Is there a gap in a qubit chain with the move 0100 ↔ 1010?

Each site of an infinite chain has the states |0⟩, |1⟩, and H = Σhᵢ, where hᵢ acts on 4 consecutive sites as P₁ + 2P₂, with orthogonal projectors on
P₁: |0100⟩ − |1010⟩
P₂: |1101⟩
Bound Δ, the infimum of the positive spectrum over all finite defects and domain walls between zero-energy states.

All bounds are rounded outwards (lower ones down, upper ones up). The percentage width comes from the printed bounds, as does the percentage after “at least”, which is rounded down.

Up to period 3, the repeating patterns on which no term acts are 0 and 1.

Upper bounds. H maps a finite defect in such patterns only to other shapes and positions of it, and any positive level among these is at least Δ. A search of hundreds of defects for low levels gave these examples:
- …000 1000 111…, …000 10100 111… and …000 11010 111… form a closed class, which stays in place. On it 2H = [[1,−1,0], [−1,2,−1], [0,−1,5]]. Here the lowest level is at most 0.1594, a root of 4x³ − 16x² + 15x − 2.
- …000 100010 111…, …000 1010010 111…, …000 1101010 111… and …000 1100100 111… form a closed class, which stays in place. On it 2H = [[1,−1,0,0], [−1,2,−1,0], [0,−1,6,−1], [0,0,−1,1]]. Here the lowest level is at most 0.1558, a root of 4x⁴ − 20x³ + 26x² − 10x + 1.
- …000 10000100000 111… belongs to a closed class of 31 shapes, which stays in place. Here the lowest level is at most 0.06236.
- …000 10010 111… reaches more than 1000 shapes. Keeping 3, 10, 40, 200, 1000 of them, always adding the narrowest neighbour (widths up to 6, 8, 13, 24, 49), and minimizing ⟨H²⟩/⟨H⟩, which ignores zero modes, gives Δ ≤ 0.293, 0.0659, 0.0619098, 0.0619096, 0.0619096.

On 5 sites, h₁+h₂ splits the strings on which it acts into connected classes:
00100 01010 (and 1 more with this spectrum): [[1,−1], [−1,1]]/2, eigenvalues 0, 1
01000 10100 11010: [[1,−1,0], [−1,2,−1], [0,−1,5]]/2, characteristic polynomial 4x³ − 16x² + 15x − 2, eigenvalues 0.159, 1.18, 2.66
01101 (and 2 more with this spectrum): 2

On 7 sites, h₁+h₂+h₃+h₄ has these lowest classes:
0001000 0010100 0011010 (and 2 more with this spectrum): [[1,−1,0], [−1,2,−1], [0,−1,5]]/2, characteristic polynomial 4x³ − 16x² + 15x − 2, eigenvalues 0.159, 1.18, 2.66
0010000 0101000 0110100 0111010 (and 1 more with this spectrum): [[1,−1,0,0], [−1,2,−1,0], [0,−1,6,−1], [0,0,−1,5]]/2, characteristic polynomial 2x⁴ − 14x³ + 31x² − 23x + 3, eigenvalues 0.164, 1.20, 2.25, 3.39
0010010 0100100 0101010 1001000 1010100 1011010: [[1,0,−1,0,0,0], [0,2,−1,0,−1,0], [−1,−1,2,0,0,0], [0,0,0,1,−1,0], [0,−1,0,−1,3,−1], [0,0,0,0,−1,5]]/2, characteristic polynomial 16x⁶ − 112x⁵ + 284x⁴ − 320x³ + 156x² − 27x + 1, eigenvalues 0.0501, 0.249, 0.703, 1.40, …
0100000 1010000 1101000 1110100 1111010: [[1,−1,0,0,0], [−1,2,−1,0,0], [0,−1,6,−1,0], [0,0,−1,6,−1], [0,0,0,−1,5]]/2, characteristic polynomial 16x⁵ − 160x⁴ + 580x³ − 912x² + 561x − 70, eigenvalues 0.164, 1.20, 2.12, 2.85, …
0100010 1010010 1100100 1101010: [[1,−1,0,0], [−1,2,0,−1], [0,0,1,−1], [0,−1,−1,6]]/2, characteristic polynomial 4x⁴ − 20x³ + 26x² − 10x + 1, eigenvalues 0.156, 0.408, 1.23, 3.21

Lower bounds. Let εₘ be the least nonzero level of m consecutive terms with open ends. Terms more than 3 apart commute, so their products are ≥ 0, and ‖h‖ ≤ 2. Squaring the block and adding its translates, as Knabe did, then gives Δ ≥ (mεₘ − 3² × 2)/(m − 3), which no length below makes positive. More flexibly, a semidefinite program makes Σᵢⱼhᵢhⱼ/(m − |i − j|) − γΣhᵢ/m + Y⊗1 − 1⊗Y ≥ 0 on the block, where Y acts on the excited states of m − 1 terms, within each class of strings that they connect. Over all translates Y cancels and only distant products are missing, so H² ≥ γH and Δ ≥ γ.
m | largest matrix | εₘ ≥ | in the class of | unknowns in Y | γ | seconds
4 | 6 | 0.0501 | 0010010 | 36 | fails (≈ −0.86) | 0.04
5 | 10 | 0.0501 | 00100101 | 112 | fails (≈ −0.58) | 0.07
6 | 15 | 0.0501 | 001001011 | 322 | 0.00181 | 0.7
7 | 25 | 0.0501 | 0010010110 | 905 | 0.0601 | 2
8 | 44 | 0.0501 | 00100101100 | 2573 | 0.0619095 | 7
9 | 70 | 0.0501 | 001001011000 | – | not run | 0.2

What mattered at m = 7. Each version of that inequality is limited by a worst block state (uncertified), whose products at distance 0, 1, … add up to about the best γ, in units of its energy. With Y = 0 it has ≈0, <1, 4, 38, 5, 11, 42% of its energy on successive terms, whereas Y forces equal shares.
version | % of its energy in the leading parts of h | products by distance | γ
Y = 0 | P₁: 95, P₂: 5 | 1.049, −0.125, −0.332, −1.115, ≈0, ≈0, ≈0 | none
no products beyond distance 3 | P₁: 85, P₂: 15 | 1.152, −0.012, −0.243, −0.987 | none
full | P₁: 93, P₂: 7 | 1.0701, −0.1547, −0.2096, −0.6716, 0.0076, 0.0085, 0.0099 | 0.0601

So 0.0619095 ≤ Δ ≤ 0.0619096, a width of under 0.001% of the upper bound. The level ε₉ ≤ 0.0502, with 25, 3, 13, 59, ≈0, ≈0, ≈0, ≈0, ≈0% of its energy on successive terms (averaged over its degenerate states), lies at least 18% below Δ: the ends put it inside the bulk gap.